Traces of powers of H for five Pauli strings on two qubits

Each site has a spin ½ with Pauli matrices X, Y, Z, and a string is a product of these. From symmetries and four moments of the spectrum, bound the lowest eigenvalue E₀ of
  (a) H = 2Z₂ − 2Z₁X₂ − 3X₁Z₂ − 2Z₁Y₂ − 3Y₁Y₂
  (b) H = −Z₂ + Z₁X₂ − X₁Z₂ − Z₁Y₂ + Y₁Y₂
  (c) H = Z₂ − 2Z₁X₂ + X₁Z₂ + Z₁Y₂ + 2Y₁Y₂

Bounds are rounded outwards (lower ones down, upper ones up). Percentages come from the rounded numbers as printed.

(a) Let τ be the trace divided by 4, which picks out the constant term. Then τ(H) = 0 and τ(H²) = 4 + 4 + 9 + 4 + 9 = 30. The commuting pairs give
  2(2Z₂)(−3X₁Z₂) = −12X₁
  2(−2Z₁X₂)(−3X₁Z₂) = 12Y₁Y₂
  2(−2Z₁X₂)(−3Y₁Y₂) = 12X₁Z₂
  2(−3X₁Z₂)(−2Z₁Y₂) = −12Y₁X₂
  2(−3X₁Z₂)(−3Y₁Y₂) = 18Z₁X₂
so H² = 30 − 12X₁ + 18Z₁X₂ − 12Y₁X₂ + 12Y₁Y₂ + 12X₁Z₂. Pairing equal strings, τ(H³) = −2·18 − 3·12 − 3·12 = −108 and τ(H⁴) = 30² + 12² + 18² + 12² + 12² + 12² = 1800.

By Samuelson's inequality, a value taken by a fraction w of a list is within √(variance·(1/w − 1)) of its mean. With w = 1/4, E₀ ≥ −√(30·3) = −3√10 ≥ −9.4869.

The same inequality holds for the spectrum of (H − 3)². For (H − a)², the mean is τ(H²) + a² and the variance is τ(H⁴) − τ(H²)² − 4aτ(H³) + 4a²τ(H²). Here the mean is 30 + 9 = 39 and the variance is 1800 − 900 + 1296 + 1080 = 3276. So (E₀ − 3)² ≤ 39 + √(3276·3) = 39 + 6√273, and E₀ ≥ −8.7532.

The best mixed state proportional to (H − b)² has as its energy the lower root of τ(H²)x² − τ(H³)x − τ(H²)². From 30x² + 108x − 900 = 0, E₀ ≤ −7.5654. To do better, take the state (unnormalized, with Z = 1 on ↑):
  (2 − i)|↑↑⟩ + 3|↑↓⟩ + (2 − i)|↓↑⟩ − 3|↓↓⟩ on sites 1 and 2, with ⟨Z₂⟩ = −2/7, ⟨X₁Z₂⟩ = 1, ⟨Y₁Y₂⟩ = ⟨Z₁X₂⟩ = 6/7, ⟨Z₁Y₂⟩ = 3/7
This gives ⟨H⟩ = 2·(−2/7) − 2·(6/7) − 3 − 2·(3/7) − 3·(6/7) = −61/7 ≤ −8.7142.

Hence −8.7532 ≤ E₀ ≤ −8.7142, a gap of 0.45% of the trial energy's depth below the spectrum's mean (at 0). Numerically (uncertified) E₀ ≈ −8.7446, so the upper bound has 78% of the slack.

(b) Here τ(H²) = 1 + 1 + 1 + 1 + 1 = 5. The commuting pairs give
  2(−Z₂)(−X₁Z₂) = 2X₁
  2(Z₁X₂)(−X₁Z₂) = −2Y₁Y₂
  2(Z₁X₂)(Y₁Y₂) = 2X₁Z₂
  2(−X₁Z₂)(−Z₁Y₂) = −2Y₁X₂
  2(−X₁Z₂)(Y₁Y₂) = −2Z₁X₂
so H² = 5 + 2X₁ − 2Z₁X₂ − 2Y₁X₂ − 2Y₁Y₂ + 2X₁Z₂. Pairing equal strings, τ(H³) = −2 − 2 − 2 = −6 and τ(H⁴) = 5² + 2² + 2² + 2² + 2² + 2² = 45.

With w = 1/4, E₀ ≥ −√(5·3) = −√15 ≥ −3.8730.

The same inequality holds for the spectrum of (H − 1)². Here the mean is 5 + 1 = 6 and the variance is 45 − 25 + 24 + 20 = 64. So (E₀ − 1)² ≤ 6 + √(64·3) = 6 + 8√3, and E₀ ≥ −3.4561.

From 5x² + 6x − 25 = 0, E₀ ≤ −2.9151. To do better, take the state:
  7|↑↑⟩ + (−4 + 2i)|↑↓⟩ + 7|↓↑⟩ + (4 − 2i)|↓↓⟩ on sites 1 and 2, with ⟨Z₂⟩ = 29/69, ⟨X₁Z₂⟩ = 1, ⟨Y₁Y₂⟩ = ⟨Z₁X₂⟩ = −56/69, ⟨Z₁Y₂⟩ = 28/69
This gives ⟨H⟩ = −29/69 − 56/69 − 1 − 28/69 − 56/69 = −238/69 ≤ −3.4492.

Hence −3.4561 ≤ E₀ ≤ −3.4492, a gap of 0.20% of the trial energy's depth below the spectrum's mean (at 0). Numerically E₀ ≈ −3.44949, so the lower bound has 96% of the slack.

(c) Here τ(H²) = 1 + 4 + 1 + 1 + 4 = 11. The commuting pairs give
  2(Z₂)(X₁Z₂) = 2X₁
  2(−2Z₁X₂)(X₁Z₂) = −4Y₁Y₂
  2(−2Z₁X₂)(2Y₁Y₂) = −8X₁Z₂
  2(X₁Z₂)(Z₁Y₂) = −2Y₁X₂
  2(X₁Z₂)(2Y₁Y₂) = 4Z₁X₂
so H² = 11 + 2X₁ + 4Z₁X₂ − 2Y₁X₂ − 4Y₁Y₂ − 8X₁Z₂. Pairing equal strings, τ(H³) = −2·4 − 8 + 2·(−4) = −24 and τ(H⁴) = 11² + 2² + 4² + 2² + 4² + 8² = 225.

With w = 1/4, E₀ ≥ −√(11·3) = −√33 ≥ −5.7446.

The same inequality holds for the spectrum of (H − 3/2)². Here the mean is 11 + 9/4 = 53/4 and the variance is 225 − 121 + 144 + 99 = 347. So (E₀ − 3/2)² ≤ 53/4 + √(347·3) = 53/4 + √1041, and E₀ ≥ −5.2465.

From 11x² + 24x − 121 = 0, E₀ ≤ −12/11 − 5√59/11 ≤ −4.5823. To do better, take the state:
  (4 + i)|↑↑⟩ + 5|↑↓⟩ + (−4 − i)|↓↑⟩ + 5|↓↓⟩ on sites 1 and 2, with ⟨Z₂⟩ = −4/21, ⟨X₁Z₂⟩ = −1, ⟨Y₁Y₂⟩ = −20/21, ⟨Z₁X₂⟩ = 20/21, ⟨Z₁Y₂⟩ = −5/21
This gives ⟨H⟩ = −4/21 − 2·(20/21) − 1 − 5/21 + 2·(−20/21) = −110/21 ≤ −5.2380.

Hence −5.2465 ≤ E₀ ≤ −5.2380, a gap of 0.16% of the trial energy's depth below the spectrum's mean (at 0). Numerically E₀ ≈ −5.24264, so the upper bound has 55% of the slack.